CH⁶⁺ at a bond length of 0.5, 3dπ state: a lower bound for an excited state, by cutting at its nodes

An electron moves around two fixed nuclei on the z axis: A, of charge 6, at z = −0.25, and B, of charge 1, at z = 0.25. Its distances are a from A and b from B. In atomic units, without the constant Coulomb energy between A and B,
  H = −∇²/2 + V, with V = −6/a − 1/b.
Use the prolate spheroidal coordinates λ = 2(a + b) and μ = 2(a − b), and let p = λ² − μ², so that λ ≥ 1, −1 ≤ μ ≤ 1 and V = 20μ/p − 28λ/p. The eigenfunctions with angular momentum 1 about the axis can be taken to be (x + iy) times a function of λ times a function of μ. E is the energy of the one with no nodes in λ and one node in μ, named here by its united-atom limit. Numerically, E ≈ −2.73994 (computed). The task is to prove E ≥ −2.745 without a basis set.

With the factor x + iy taken out, 0.125p(H + 2.745) acts as the sum of
  L = −(λ² − 1)∂²/∂λ² − 4λ∂/∂λ + 0.343125λ² − 3.5λ and
  M = −(1 − μ²)∂²/∂μ² + 4μ∂/∂μ + 2.5μ − 0.343125μ².
Let F be L's eigenvalue with no nodes, and G be M's with one node. If −2.745 is replaced by a higher energy, F + G falls, because p > 0, and it vanishes at E. So the claim is that F + G ≥ 0. Numerically F ≈ −3.9111 and G ≈ 3.9250, so the two lower bounds can afford to lose 0.0139 between them.

To bound an eigenvalue with n nodes, cut the range at any n points. Vanishing there is n conditions, so by the min–max principle the eigenvalue is at least the lowest of the pieces' own lowest eigenvalues, for functions that vanish at the cuts. Nothing is lost if the cuts are at the true nodes. By Barta's inequality, a piece's lowest eigenvalue is at least the infimum of w = Lφ/φ, or Mφ/φ, for any smooth φ that is positive inside it. Take φ to be exp(−S) times a factor that vanishes at the cuts, with separate coefficients in S on each piece. Each round works on one variable, and first tries moving its cuts, if any are free to move. If there are none, or that wins back too little of the loss, it adds a term instead. The terms to try are drawn at random from a short list, with some constants sized from the computed mean of λ. They are judged by the total over the pieces, since moving the cuts can share out a gain. Optimized values are only computed. The losses come from the printed numbers, as does the final percentage, which is rounded up.

λ needs no cut.
On λ ≥ 1, with φ = exp(−αλ),
  w = −α²(λ² − 1) + (4α − 3.5)λ + 0.343125λ².
The best choice is α ≈ 0.400, for which inf w ≈ −4.77.

First cut μ at the node of the united atom's spherical harmonic, μ = 0.
On −1 ≤ μ ≤ 0, with φ = −μ exp(−αμ),
  w = 2α(1 − μ²)/μ + 4 − α²(1 − μ²) + (2.5 − 4α)μ − 0.343125μ².
The best choice is α ≈ 0.000, for which inf w ≈ 1.16.
On 0 ≤ μ ≤ 1, with φ = μ exp(−αμ),
  w = 2α(1 − μ²)/μ + 4 − α²(1 − μ²) + (2.5 − 4α)μ − 0.343125μ².
The best choice is α ≈ 0.173, for which inf w ≈ 5.31.

Round 1. The bounds lose 0.86 on F and 2.8 on G, so work on G. The lowest piece is −1 ≤ μ ≤ 0. A piece's level rises as it shrinks, so adjust the cut numerically, towards equal bounds. Rounded, the new cut is at μ = −0.2, and inf w on the pieces is 3.824 and 3.824.

Round 2. The bounds lose 0.86 on F and 0.10 on G, so work on F. The best S is about 0.4λ, for which w is −2.00, −3.81, −4.62, 10.11 and 107.97 at λ = 1.3, 2.9, 6.1, 14.2 and 30. Try another term in S:
  term | inf w
  λ³ | not tried, as it would send w to −∞ for large λ
  ln(1 + λ) | −4.021
  1/(5 + λ) | −4.016
  1/λ | −4.489
Keep 1/(5 + λ), so that S = αλ + β/(5 + λ).

Round 3. The bounds lose 0.10 on F and 0.10 on G, so work on F. The best S is about 0.5613λ + 16/(5 + λ), for which w is −3.08, −3.94, −3.95, −4.00 and 0.06 at λ = 1.3, 2.9, 6.1, 14.2 and 30. Try another term in S:
  term | inf w
  1/(1 + λ) | −3.9216
  λ³ | not tried, as it would send w to −∞ for large λ
  ln(λ) | −3.9214
  ln(5 + λ) | −3.9609
Keep ln(λ), so that S = αλ + β/(5 + λ) + γ ln(λ).

Round 4. The bounds lose 0.010 on F and 0.10 on G, so work on G. An attempt to move the cut gains little. The piece whose bound is furthest below its own computed level is −0.2 ≤ μ ≤ 1, where the best S is about 0.4167μ, for which w is 3.99, 3.99, 3.97, 3.91 and 3.86 at μ = −0.1, 0.1, 0.4, 0.7 and 0.9. Try another term in S:
  term | inf w on each piece
  ln(1 + μ²) | 3.8903, 3.9178
  μ⁶ | 3.8785, 3.8917
  ln(2 + μ) | 3.8962, 3.9319
Keep ln(2 + μ), which has the highest total, so that S = αμ + β ln(2 + μ).

Round 5. The bounds lose 0.010 on F and 0.029 on G, so work on G. The lowest piece is −1 ≤ μ ≤ −0.2. A piece's level rises as it shrinks, so adjust the cut numerically, towards equal bounds. Rounded, the new cut is at μ = −0.202, and inf w on the pieces is 3.9185 and 3.9194.

Round 6. The bounds lose 0.010 on F and 0.0065 on G, so work on F. The best S is about 0.57473λ + 5.1/(5 + λ) − 0.624 ln(λ), for which w is −3.864, −3.910, −3.915, −3.858 and −1.095 at λ = 1.3, 2.9, 6.1, 14.2 and 30. Try another term in S:
  term | inf w
  λ² | not tried, as it would send w to −∞ for large λ
  1/λ | −3.9115
  λ³ | not tried, as it would send w to −∞ for large λ
  ln(1 + λ) | −3.9209
  1/(1 + λ) | −3.9153
Keep 1/λ, so that S = αλ + β/(5 + λ) + γ ln(λ) + δ/λ.

The bounds are now about −3.9115 and 3.9185, whose sum is safely positive. So it is enough to prove F ≥ −3.915 and G ≥ 3.915. On each piece, try subsets of the terms, and keep the fewest that leave room for rounding. Round their coefficients one at a time, optimizing the rest again. With these rounded coefficients, each piece's inequality is one for a polynomial on an interval, and is proved by Bernstein subdivision:
  λ ≥ 1: φ = exp(−S) with S = 0.5853λ − 0.98 ln(λ) − 0.23/λ gives w ≥ −3.915
  −1 ≤ μ ≤ −0.202: φ = (−0.202 − μ) exp(−S) with S = 0.393μ + 0.05 ln(2 + μ) gives w ≥ 3.915
  −0.202 ≤ μ ≤ 1: φ = (0.202 + μ) exp(−S) with S = 0.325μ + 0.2 ln(2 + μ) gives w ≥ 3.915
Hence F + G ≥ 0, and E ≥ −2.745, which is within 0.19% of the computed E.